Three lower bounds compared for a quadratic-plus-quartic potential in three dimensions

(a) A particle in three dimensions has H = −∇² + V with V = 4r⁴ − r²/4 (ħ²/2m = 1). E₀ is its lowest energy. Bound E₀ by a solvable potential, by a factorization and by Temple's inequality.
(b) As in (a), with V = 4r⁴ − 2r².

Bounds are rounded outwards (lower ones down, upper ones up). Gaps, percentages and ratios of misses come from the rounded numbers as printed.

(a) The ground state has no node, so work among radial states. Here ∇²ψ = ψ″ + 2ψ′/r, with weight r².

The harmonic potential V₀ = 4r² has levels eₙ = 2(4n + 3). Since
  V − V₀ + 7/6 = 4r⁴ − 17r²/4 + 7/6 = 4(r² − 17/32)² + 29/768 ≥ 0
min–max gives E₀ ≥ 6 − 7/6 = 29/6.

For real W(r), integrating ‖ψ′ + Wψ‖² by parts gives H = A†A + U, with A = d/dr + W and U = V + div W − W², where div W = W′ + 2W/r (it is enough to treat ψ that vanish near r = 0). As A†A ≥ 0, E₀ ≥ inf U, and a number lies under U if the difference can be written with no negative term. With W = kr² + br + a, U = (4 − k²)r⁴ − 2bkr³ − (2ak + b² + 1/4)r² + (4k − 2ab)r + 3b − a² + 2a/r, and inf U is largest near a = 0.212, b = 1.06 and k = 1.40. For W = 7r²/5 + 21r/20 + 9/40,
  div W = 28r/5 + 63/20 + 9/(20r) and W² = 49r⁴/25 + 147r³/50 + 693r²/400 + 189r/400 + 81/1600
  U = 51r⁴/25 − 147r³/50 − 793r²/400 + 2051r/400 + 4959/1600 + 9/(20r)
  r(U − 185/32) = 51r⁵/25 − 147r⁴/50 − 793r³/400 + 2051r²/400 − 4291r/1600 + 9/20 = (r − 1)²[(51/25)r(r − 1/2)² + (159/50)(r − 17/48)² + 829/38400] + (21/256)(r − 3/5)² ≥ 0
so E₀ ≥ 185/32 > 5.781.

Let E₁ be the next level in this sector. The harmonic potential V₀ = 9r² has levels eₙ = 3(4n + 3). Since
  V − V₀ + 43/8 = 4r⁴ − 37r²/4 + 43/8 = 4(r² − 37/32)² + 7/256 ≥ 0
min–max gives E₁ ≥ 21 − 43/8 = 125/8. If E₁ ≥ ρ, then (H − E₀)(H − ρ) ≥ 0, so a state of mean energy η < ρ and variance σ² gives Temple's bounds η − σ²/(ρ − η) ≤ E₀ ≤ η.

For ψ = φ = e^(−3r²/2), (H − 9)ψ = (4r⁴ − 37r²/4)φ. Averaging over the normalized φ², ⟨rⁿ⁺²⟩/⟨rⁿ⟩ = (n + 3)/6, so ⟨r²⟩ = 1/2, ⟨r⁴⟩ = 5/12, ⟨r⁶⟩ = 35/72 and ⟨r⁸⟩ = 35/48. Then
  (ψ, (H − 9)ψ) = ⟨4r⁴ − 37r²/4⟩ = 5/3 − 37/8 = −71/24
  ‖(H − 9)ψ‖² = ⟨16r⁸ − 74r⁶ + 1369r⁴/16⟩ = 35/3 − 1295/36 + 6845/192 = 6535/576
so η = 9 − 71/24 = 145/24 and σ² = 6535/576 − (71/24)² = 83/32. Thus E₀ ≥ 145/24 − (83/32)/(125/8 − 145/24) = 1991/345 > 5.771.

So 5.781 ≤ E₀ ≤ 6.042, a gap of 4.4% of the zero-point energy (5.89). Numerically (uncertified) E₀ ≈ 5.8887. On the same scale the lower bounds 4.833, 5.781 and 5.771 miss it by 18%, 1.8% and 2.0%, and the upper by 2.6%.

(b) The harmonic potential V₀ = 4r² has levels eₙ = 2(4n + 3). Since
  V − V₀ + 9/4 = 4r⁴ − 6r² + 9/4 = 4(r² − 3/4)² ≥ 0
min–max gives E₀ ≥ 6 − 9/4 = 15/4.

With W = kr² + br + a, U = (4 − k²)r⁴ − 2bkr³ − (2ak + b² + 2)r² + (4k − 2ab)r + 3b − a² + 2a/r, and inf U is largest near a = 0.254, b = 0.575 and k = 1.58. For W = 8r²/5 + r/2 + 3/10,
  div W = 32r/5 + 3/2 + 3/(5r) and W² = 64r⁴/25 + 8r³/5 + 121r²/100 + 3r/10 + 9/100
  U = 36r⁴/25 − 8r³/5 − 321r²/100 + 61r/10 + 141/100 + 3/(5r)
  r(U − 709/150) = 36r⁵/25 − 8r⁴/5 − 321r³/100 + 61r²/10 − 199r/60 + 3/5 = (r − 1)²[(r − 1/2)²(36r/25 + 1417/600) + (69/200)(r − 1/6)²] + r⁴/75 ≥ 0
so E₀ ≥ 709/150 > 4.726.

The harmonic potential V₀ = 9r² has levels eₙ = 3(4n + 3). Since
  V − V₀ + 38/5 = 4r⁴ − 11r² + 38/5 = 4(r² − 11/8)² + 3/80 ≥ 0
min–max gives E₁ ≥ 21 − 38/5 = 67/5.

For ψ = φ = e^(−5r²/4), (H − 15/2)ψ = (4r⁴ − 33r²/4)φ. Averaging over the normalized φ², ⟨rⁿ⁺²⟩/⟨rⁿ⟩ = (n + 3)/5, so ⟨r²⟩ = 3/5, ⟨r⁴⟩ = 3/5, ⟨r⁶⟩ = 21/25 and ⟨r⁸⟩ = 189/125. Then
  (ψ, (H − 15/2)ψ) = ⟨4r⁴ − 33r²/4⟩ = 12/5 − 99/20 = −51/20
  ‖(H − 15/2)ψ‖² = ⟨16r⁸ − 66r⁶ + 1089r⁴/16⟩ = 3024/125 − 1386/25 + 3267/80 = 19179/2000
so η = 15/2 − 51/20 = 99/20 and σ² = 19179/2000 − (51/20)² = 3087/1000. Thus E₀ ≥ 99/20 − (3087/1000)/(67/5 − 99/20) = 77481/16900 > 4.584.

So 4.726 ≤ E₀ ≤ 4.950, a gap of 4.4% of the zero-point energy (5.08). Numerically (uncertified) E₀ ≈ 4.8335. On the same scale the lower bounds 3.750, 4.726 and 4.584 miss it by 21%, 2.1% and 4.9%, and the upper by 2.3%. Here the factorization comes 0.2495/0.1075 ≈ 2.3 times closer than Temple's inequality.